Free energy of the hard-core lattice gas on the stacked dice lattice with two types of bond

The infinite stacked dice lattice has sites A, B and C in each cell (x,y,z). With a bare letter meaning cell 0, the bonds of type 1 are the translates of A–B, A–B(−1,0,0), A–B(0,−1,0), B–B(0,0,1), B–C, B–C(−1,0,0) and B–C(0,−1,0); those of type 2 are the translates of A–A(0,0,1) and C–C(0,0,1). Each site holds n = 0 or 1 particles. The Boltzmann weight has a factor (1 − nᵢnⱼ) for each bond of type 1 and (1/2)^(nᵢnⱼ) for each bond of type 2. Z sums these weights on a box of N sites with free boundaries. Bound p = lim (ln Z)/N, which is −βf per site.

Bounds are rounded outwards (lower ones down, upper ones up). Gaps and percentages come from the printed numbers.

Give the states 0, 1 independent probabilities (5/8, 3/8) on A and C; (1, 0) on B, which breaks no exclusion. By Gibbs–Bogoliubov, p is at least any state's entropy plus its mean log weight, here 0.4410 + (3/32) ln(1/2), so p ≥ 0.3760.

Order the sites by z, then y, then x, then letter, and write the weight as a product of one factor W per site, which depends on that site and on a few earlier ones, its shield. Summing over the last site turns its W into a number R(shield), and so on backwards, so each site multiplies Z by between min R and max R. Moving a positive factor from some sites in one W to their translates in another leaves p unchanged, and can make R more even. Each site is numbered 0, and its shield 1, 2, … is the first k of its list, but always includes those before the semicolon, with which it interacts.
A: B(−1,0,0), B(0,−1,0), A(0,0,−1); C(−1,0,0), C(0,−1,0), B(0,0,−1), B(1,−1,0), C(0,0,−1), A(0,1,−1), A(1,0,−1), C(1,−1,0), B(0,1,−1)
B: A, C(−1,0,0), C(0,−1,0), B(0,0,−1); B(1,−1,0), C(0,0,−1), A(0,1,−1), A(1,0,−1), C(1,−1,0), B(0,1,−1), B(1,0,−1), B(−1,1,−1)
C: B, C(0,0,−1); C(1,−1,0), B(0,1,−1), B(1,0,−1), A(1,1,−1), B(2,−1,0), B(1,−1,0), C(0,1,−1), C(1,0,−1), A(0,2,−1), C(−1,1,−1)
States that break an exclusion within the shield cannot occur, and are left out.

With nothing moved, only the sites that interact with site 0 matter.
A: W = (1 − n₀n₁)(1 − n₀n₂) · (1/2)^(n₀n₃), so R(000) = 2, R(001) = 1 + 1/2 = 3/2, and otherwise R = 1.
B: W = (1 − n₀n₁)(1 − n₀n₂)(1 − n₀n₃)(1 − n₀n₄), so R(0000) = 2, and otherwise R = 1.
C: W = (1 − n₀n₁) · (1/2)^(n₀n₂), so R(00) = 2, R(01) = 1 + 1/2 = 3/2, R(10) = R(11) = 1.
Hence 1 × 1 × 1 ≤ e^(3p) ≤ 2 × 2 × 2, and 0.000 ≤ p ≤ 0.694.

At k = 2, move factors from 1 of A to 0 of B; 2 of A to 0 of B; 1 of C to 0 of B and 2 of C to 0 of C.
A: W = (1 − n₀n₁)(1 − n₀n₂) · (1/2)^(n₀n₃) · (3/2)^(n₁ + n₂), so R(000) = 2, R(110) = R(111) = 9/4, and otherwise R = 3/2.
B: W = (1 − n₀n₁)(1 − n₀n₂)(1 − n₀n₃)(1 − n₀n₄) · (2/3)^(2n₀) · (3/5)^n₀, so R(0000) = 1 + 4/15 = 19/15, and otherwise R = 1.
C: W = (1 − n₀n₁) · (1/2)^(n₀n₂) · (5/3)^n₁ · (6/7)^(n₀ − n₂), so R(00) = 1 + 6/7 = 13/7, R(01) = R(10) = 7/6 + 1/2 = 5/3, R(11) = 35/18.
Hence 3/2 × 1 × 5/3 ≤ e^(3p) ≤ 9/4 × 19/15 × 35/18, and 0.305 ≤ p ≤ 0.571.

At k = 5, move factors from 3 of A to 0 of A; 1 of A to 0 of B; 2 of A to 0 of B; 4 of B to 0 of B; 1 of C to 0 of B; 2 of C to 0 of C and 1,2 of A to 0,5 of B.
A: With the exclusion already obeyed on 1–4 and 2–5, W = (1 − n₀n₁)(1 − n₀n₂) · (1/2)^(n₀n₃) · (7/8)^(n₀ − n₃) · (5/3)^(n₁ − n₁n₂ + n₂), so R(00000) = R(00001) = R(00010) = R(00011) = 1 + 7/8 = 15/8, R(00100) = R(00101) = R(00110) = R(00111) = 8/7 + 1/2 = 23/14, R(01100) = R(01110) = R(10100) = R(10101) = R(11100) = 40/21, and otherwise R = 5/3.
B: With the exclusion already obeyed on 3–5, W = (1 − n₀n₁)(1 − n₀n₂)(1 − n₀n₃)(1 − n₀n₄) · (3/5)^(3n₀ − n₀n₅) · (7/9)^(n₀ − n₄), so R(00000) = 1 + 21/125 = 146/125, R(00001) = 1 + 7/25 = 32/25, R(00100) = R(01000) = R(01001) = R(01100) = R(10000) = R(10001) = R(10100) = R(11000) = R(11001) = R(11100) = 1, and otherwise R = 9/7.
C: With the exclusion already obeyed on 2–4 and 2–5, W = (1 − n₀n₁) · (1/2)^(n₀n₂) · (5/3)^n₁ · (7/8)^(n₀ − n₂), so R(01000) = R(01100) = 8/7 + 1/2 = 23/14, R(10000) = R(10001) = R(10010) = R(10011) = R(10100) = R(10101) = R(10110) = R(10111) = 5/3, R(11000) = R(11100) = 40/21, and otherwise R = 15/8.
Hence 23/14 × 1 × 23/14 ≤ e^(3p) ≤ 40/21 × 9/7 × 40/21, and 0.330 ≤ p ≤ 0.514.

Next, arbitrary moved factors are optimized for each side separately, the lower one by a local search. The upper bound is then the Markov entropy decomposition, which replaces the entropy per site by that of a site given its shield. Gaps are relative to Δ ≈ 0.409, the midpoint of the best bounds.
k | shield states | p ≥ | p ≤ | gap/Δ | time
2 | 28 | 0.384 | 0.482 | 24% | 0.1 s
3 | 32 | 0.385 | 0.460 | 18% | 0.2 s
4 | 40 | 0.390 | 0.456 | 16% | 0.2 s
5 | 62 | 0.395 | 0.431 | 8.8% | 0.2 s
6 | 91 | 0.396 | 0.426 | 7.3% | 0.2 s
8 | 253 | 0.396 | 0.420 | 5.9% | 0.4 s
10 | 705 | 0.398 | 0.418 | 4.9% | 0.7 s
12 | 1,858 | 0.400 | 0.417 | 4.2% | 3 s

Adding C(0,−1,0) for A, B(1,−1,0) for B and B(1,0,−1) for C at k = 5 divides the gap by 1.8, while adding C(−1,0,0) for A and B(0,1,−1) for C at k = 4 removes 12% of it. The Bethe approximation, 0.4045, is not excluded by the bounds. At k = 8, the upper bound is 0.694 with nothing moved, 0.482 with one-site factors, 0.430 with pairs, 0.421 with triples and 0.420 with four-site factors, as with all factors.

The local distribution that attains the k = 12 upper bound has, uncertified, ⟨nᵢnⱼ⟩ = 0.055 on type 2 and ⟨nᵢ⟩ = 0.253, against 0.141 and 0.250 in the product state. With an added weight w^(nᵢ) for each site, the bounds on p are these.
w | product state ≥ | k = 8 ≥ | k = 8 ≤
4/5 | 0.323 | 0.345 | 0.366
7/8 | 0.343 | 0.365 | 0.387
10/11 | 0.352 | 0.373 | 0.396
1 | 0.376 | 0.396 | 0.420
11/10 | 0.400 | 0.419 | 0.445
8/7 | 0.410 | 0.429 | 0.455
5/4 | 0.434 | 0.452 | 0.480